No³⁴⁺ with a weaker or stronger exclusion principle

The nobelium ion No³⁴⁺ has 68 electrons and a fixed nucleus, with H = Σᵢ(−½∇ᵢ² − 102/rᵢ) + W (continuum, nonrelativistic, atomic units), where W sums 1/rᵢⱼ over 2278 pairs. Suppose that the electrons were fermions with g spin states: g = 2 is the real case, and g = 68 has the same lowest energy as bosons. Bound the lowest energy E(g) for g = 1, 2, 4, 5, 8 and 68.

Bounds on energies and on their ratios are rounded outwards (lower ones down, upper ones up). Gaps and percentages come from the printed numbers.

Without W, shell n holds gn² particles at −5202/n²:

g | shell populations | Σ 1/(2n²) | E(g) ≥
1 | 1, 4, 9, 16, 25, 13 | 193/72 | −27889
2 | 2, 8, 18, 32, 8 | 104/25 | −43281
4 | 4, 16, 36, 12 | 51/8 | −66326
5 | 5, 20, 43 | 133/18 | −76874
8 | 8, 32, 28 | 86/9 | −99416
68 | 68 | 34 | −353736

Smearing the 68 electrons to Gaussians of width s lowers their repulsion, and their difference from a screening charge (charges q shaped like exp(−r²/a²)) has a positive Coulomb energy. Dropping that square gives Onsager's inequality W ≥ Σᵢu(rᵢ) − D, with u(r) = maxₛ[Σq erf(r/√(a² + s²))/r − 1/(√(2π)s)] and D = ΣΣqq′/√(π(a² + a′²)). That leaves independent electrons, whose lowest levels we add up. This holds for every g, with g(2l + 1) places in each level of −½∇² − 102/r + u.

For g = 1, (q, a) = (2.8, 0.028), (10.8, 0.095), (26.1, 0.26), (28, 0.59) gives D ≤ 5985.53 and, per electron, the lower bounds 1s −4844.69, 2s −993.55, 2p³ −982.60, 3s −332.78, 3p³ −326.03, 3d⁵ −312.79, 4s −135.06, 4p³ −131.08, 4d⁵ −123.34, 4f⁷ −112.20, 5s −63.64, 5p³ −61.39, 5d⁵ −57.04, 5f⁷ −50.81, 5g⁹ −43.00, 6s −35.29, 6p³ −34.07, 6d⁵ −31.74, 6f⁴ −28.50, so E(1) ≥ −15277.14 − 5985.53 ≥ −21263. Hartree–Fock for 1s 2s 2p³ 3s 3p³ 3d⁵ 4s 4p³ 4d⁵ 4f⁷ 5s 5p³ 5d⁵ 5f⁷ 5g⁹ 6s 6p³ 6d⁵ 6f⁴ gives E(1) ≤ −21051.

For g = 2, (q, a) = (3, 0.018), (12, 0.064), (28.4, 0.18), (24.4, 0.38) gives D ≤ 9599.25 (the unrounded sum of self-energies near 199, 898, 1788, 625 and cross terms near 611, 531, 217, 2013, 857, 1860) and, per electron, the lower bounds 1s² −4647.69, 2s² −862.47, 2p⁶ −840.75, 3s² −256.22, 3p⁶ −244.92, 3d¹⁰ −223.25, 4s² −96.90, 4p⁶ −91.36, 4d¹⁰ −80.83, 4f¹⁴ −66.14, 5s² −47.80, 5p⁶ −45.25, so E(2) ≥ −23122.60 − 9599.25 ≥ −32722. Hartree–Fock for [Xe] 4f¹⁴ gives E(2) ≤ −32269.

For g = 4, (q, a) = (3.1, 0.012), (11.7, 0.04), (34.8, 0.12), (18.4, 0.3) gives D ≤ 15035.77 and, per electron, the lower bounds 1s⁴ −4367.63, 2s⁴ −707.33, 2p¹² −668.25, 3s⁴ −188.64, 3p¹² −172.29, 3d²⁰ −141.90, 4s⁴ −75.36, 4p⁸ −69.19, so E(4) ≥ −34833.84 − 15035.77 ≥ −49870. Hartree–Fock for 1s⁴ 2s⁴ 2p¹² 3s⁴ 3p¹² 3d²⁰ 4s⁴ 4p⁸ gives E(4) ≤ −49018.

For g = 5, (q, a) = (3.6, 0.011), (14.4, 0.04), (23.6, 0.11), (26.5, 0.18) gives D ≤ 17945.36 and, per electron, the lower bounds 1s⁵ −4247.81, 2s⁵ −645.35, 2p¹⁵ −599.56, 3s⁵ −162.26, 3p¹⁵ −144.78, 3d²³ −112.79, so E(5) ≥ −39036.37 − 17945.36 ≥ −56982. Hartree–Fock for 1s⁵ 2s⁵ 2p¹⁵ 3s⁵ 3p¹⁵ 3d²³ gives E(5) ≤ −55934.

For g = 8, (q, a) = (3, 0.0083), (5.1, 0.018), (26.3, 0.049), (33, 0.16) gives D ≤ 22646.78 and, per electron, the lower bounds 1s⁸ −3994.04, 2s⁸ −559.82, 2p²⁴ −497.10, 3s⁸ −148.82, 3p²⁰ −130.05, so E(8) ≥ −52152.84 − 22646.78 ≥ −74800. Hartree–Fock for 1s⁸ 2s⁸ 2p²⁴ 3s⁸ 3p²⁰ gives E(8) ≤ −73322.

For g = 68, (q, a) = (2.9, 0.0046), (18, 0.0097), (31.9, 0.017), (15.2, 0.031) gives D ≤ 111992.15 (the unrounded sum of self-energies near 729, 13325, 23880, 2973 and cross terms near 5487, 5927, 1587, 33103, 9504, 15475) and, per electron, the lower bounds 1s⁶⁸ −1786.34, so E(68) ≥ −121471.12 − 111992.15 ≥ −233464. Hartree–Fock for 1s⁶⁸ gives E(68) ≤ −225604. By hand, 68 copies of exp(−ζr) with ζ = 102 − 5 × 67/16 = 81.0625 give −68ζ²/2 ≤ −223418.

Each gap, split by evaluating the steps in the determinant, against its exchange and self-interaction energy X (uncertified):

g | gap | gap/upper bound's size | smearing loss | dropped square | the rest | X | gap/X
1 | 212 | 1.0% | 78 | 132 | 2 | 370 | 0.57
2 | 453 | 1.4% | 198 | 253 | 2 | 469 | 0.97
4 | 852 | 1.7% | 381 | 466 | 5 | 592 | 1.4
5 | 1048 | 1.9% | 467 | 574 | 7 | 649 | 1.6
8 | 1478 | 2.0% | 648 | 820 | 10 | 735 | 2.0
68 | 7860 | 3.5% | 3051 | 4755 | 54 | 1654 | 4.8

Thomas–Fermi theory would make E proportional to g^(2/3), which ratios of the bounds can test.

g | (g/2)^(2/3) | E(g)/E(2), certified | that scaling is
1 | 0.630 | 0.643 to 0.659 | too small
4 | 1.587 | 1.498 to 1.546 | too large
5 | 1.842 | 1.709 to 1.766 | too large
8 | 2.520 | 2.240 to 2.319 | too large
68 | 10.495 | 6.894 to 7.235 | too large

So the exclusion principle costs No³⁴⁺ between 192882 and 201195 hartree.